An angle-dependent inverse-square term in three dimensions

(a) In polar coordinates in three dimensions, let K = −∇² + 4r² + V(θ)/r² with V = 4 cos²θ + cos⁴θ (ħ²/2m = 1). Decide whether K is bounded below on states with L_z = 1, and if so enclose its lowest energy E₀ there.
(b) As in (a), with V = 4 cos²θ + 2 cos⁴θ.
(c) As in (a), with V = 4 cos²θ + 16 cos⁴θ.

Bounds are rounded outwards (lower ones down, upper ones up). Gaps and percentages come from the rounded numbers as printed.

(a) Let Λ be the lowest level with L_z = 1 of the angular operator H = L² + V. The radial problem has Λ/r², so by Hardy's inequality K is bounded below in this sector if Λ > −1/4, and not if Λ < −1/4. Writing ψ = f(θ) sin θ e^(iϕ) turns H into −Δ + V on f, where Δf = f″ + 3f′ cot θ, with weight sin³θ, and V gains the constant 2. With c = cos θ ∈ [−1, 1] and the constant 2 included, V = c⁴ + 4c² + 2.

For real W(θ), integrating ‖f′ + Wf‖² by parts gives H = A†A + U, with A = d/dθ + W and U = V + div W − W², where div W = W′ + 3W cot θ. As A†A ≥ 0, Λ ≥ inf U, and a number lies under U if the difference can be written with no negative term. With W = ac sin θ, U = (a² + 1)c⁴ + (−a² + 5a + 4)c² + 2 − a, and inf U is largest near a = −0.780. For W = −(3c/4) sin θ,
  div W = 3/4 − 15c²/4 and W² = 9c²/16 − 9c⁴/16
  U = 25c⁴/16 − 5c²/16 + 11/4
  U − 175/64 = 25c⁴/16 − 5c²/16 + 1/64 = (25/16)(c² − 1/10)² ≥ 0
so Λ ≥ 175/64 > 2.7343.

Take f = 1 − c²/3, so that f′ = (2c/3) sin θ. Averaging over the normalized measure, ⟨cⁿ⁺²⟩/⟨cⁿ⟩ = (n + 1)/(n + 5) and odd moments vanish, so ⟨c²⟩ = 1/5, ⟨c⁴⟩ = 3/35, ⟨c⁶⟩ = 1/21 and ⟨c⁸⟩ = 1/33. Then
  norm = ⟨c⁴/9 − 2c²/3 + 1⟩ = 1/105 − 2/15 + 1 = 92/105
  kinetic = ⟨−4c⁴/9 + 4c²/9⟩ = −4/105 + 4/45 = 16/315
  potential = ⟨c⁸/9 − 2c⁶/9 − 13c⁴/9 + 8c²/3 + 2⟩ = 1/297 − 2/189 − 13/105 + 8/15 + 2 = 8324/3465
and Λ ≤ (16/315 + 8324/3465)/(92/105) = 2125/759 < 2.7998.

So K is bounded below in this sector. Its Friedrichs extension has E₀ = 4(1 + √(Λ + 1/4)), which increases with Λ: E₀ ≥ 4(1 + √(191/64)) = 4 + √191/2 > 10.9101 and E₀ ≤ 4(1 + √(9259/3036)) < 10.9854.

So 10.9101 ≤ E₀ ≤ 10.9854, a gap of 0.69% of E₀ itself. Numerically (uncertified) E₀ ≈ 10.98365. On the same scale the lower bound misses it by 0.67%, and the upper by 0.016%.

(b) With c = cos θ ∈ [−1, 1] and the constant 2 included, V = 2c⁴ + 4c² + 2.

With W = ac sin θ, U = (a² + 2)c⁴ + (−a² + 5a + 4)c² + 2 − a, and inf U is largest near a = −0.830. For W = −(4c/5) sin θ,
  div W = 4/5 − 4c² and W² = 16c²/25 − 16c⁴/25
  U = 66c⁴/25 − 16c²/25 + 14/5
  U − 69/25 = 66c⁴/25 − 16c²/25 + 1/25 = (66/25)(c² − 4/33)² + 1/825 ≥ 0
so Λ ≥ 69/25 = 2.76.

Take f = 1 − 3c²/8, so that f′ = (3c/4) sin θ. Averaging over the normalized measure, ⟨cⁿ⁺²⟩/⟨cⁿ⟩ = (n + 1)/(n + 5) and odd moments vanish, so ⟨c²⟩ = 1/5, ⟨c⁴⟩ = 3/35, ⟨c⁶⟩ = 1/21 and ⟨c⁸⟩ = 1/33. Then
  norm = ⟨9c⁴/64 − 3c²/4 + 1⟩ = 27/2240 − 3/20 + 1 = 1931/2240
  kinetic = ⟨−9c⁴/16 + 9c²/16⟩ = −27/560 + 9/80 = 9/140
  potential = ⟨9c⁸/32 − 15c⁶/16 − 23c⁴/32 + 5c²/2 + 2⟩ = 3/352 − 5/112 − 69/1120 + 1/2 + 2 = 1057/440
and Λ ≤ (9/140 + 1057/440)/(1931/2240) = 60776/21241 < 2.8613.

So K is bounded below in this sector. Its Friedrichs extension has E₀ = 4(1 + √(Λ + 1/4)), which increases with Λ: E₀ ≥ 4(1 + √(301/100)) = 4 + 2√301/5 > 10.9397 and E₀ ≤ 4(1 + √(264345/84964)) < 11.0556.

So 10.9397 ≤ E₀ ≤ 11.0556, a gap of 1.0% of E₀ itself. Numerically (uncertified) E₀ ≈ 11.05381. On the same scale the lower bound misses it by 1.0%, and the upper by 0.016%.

(c) With c = cos θ ∈ [−1, 1] and the constant 2 included, V = 16c⁴ + 4c² + 2.

With W = (bc³ + ac) sin θ, U = b²c⁸ + (2ab − b²)c⁶ + (a² − 2ab + 7b + 16)c⁴ + (−a² + 5a − 3b + 4)c² + 2 − a, and inf U is largest near a = −1.50 and b = −2.06. For W = (−2c³ − 3c/2) sin θ,
  div W = −14c⁴ − 3c²/2 + 3/2 and W² = −4c⁸ − 2c⁶ + 15c⁴/4 + 9c²/4
  U = 4c⁸ + 2c⁶ − 7c⁴/4 + c²/4 + 7/2
  U − 7/2 = 4c⁸ + 2c⁶ − 7c⁴/4 + c²/4 = c²(c² − 1/4)²(4c² + 4) ≥ 0
so Λ ≥ 7/2 = 3.5.

Take f = 1 − 4c²/5, so that f′ = (8c/5) sin θ. Averaging over the normalized measure, ⟨cⁿ⁺²⟩/⟨cⁿ⟩ = (n + 1)/(n + 5) and odd moments vanish, so ⟨c²⟩ = 1/5, ⟨c⁴⟩ = 3/35, ⟨c⁶⟩ = 1/21 and ⟨c⁸⟩ = 1/33. Then
  norm = ⟨16c⁴/25 − 8c²/5 + 1⟩ = 48/875 − 8/25 + 1 = 643/875
  kinetic = ⟨−64c⁴/25 + 64c²/25⟩ = −192/875 + 64/125 = 256/875
  potential = ⟨256c⁸/25 − 576c⁶/25 + 272c⁴/25 + 4c²/5 + 2⟩ = 256/825 − 192/175 + 816/875 + 4/25 + 2 = 66578/28875
and Λ ≤ (256/875 + 66578/28875)/(643/875) = 75026/21219 < 3.5358.

So K is bounded below in this sector. Its Friedrichs extension has E₀ = 4(1 + √(Λ + 1/4)), which increases with Λ: E₀ ≥ 4(1 + √(15/4)) = 4 + 2√15 > 11.7459 and E₀ ≤ 4(1 + √(321323/84876)) < 11.7829.

So 11.7459 ≤ E₀ ≤ 11.7829, a gap of 0.31% of E₀ itself. Numerically (uncertified) E₀ ≈ 11.78192. On the same scale the lower bound misses it by 0.31%, and the upper by 0.0083%.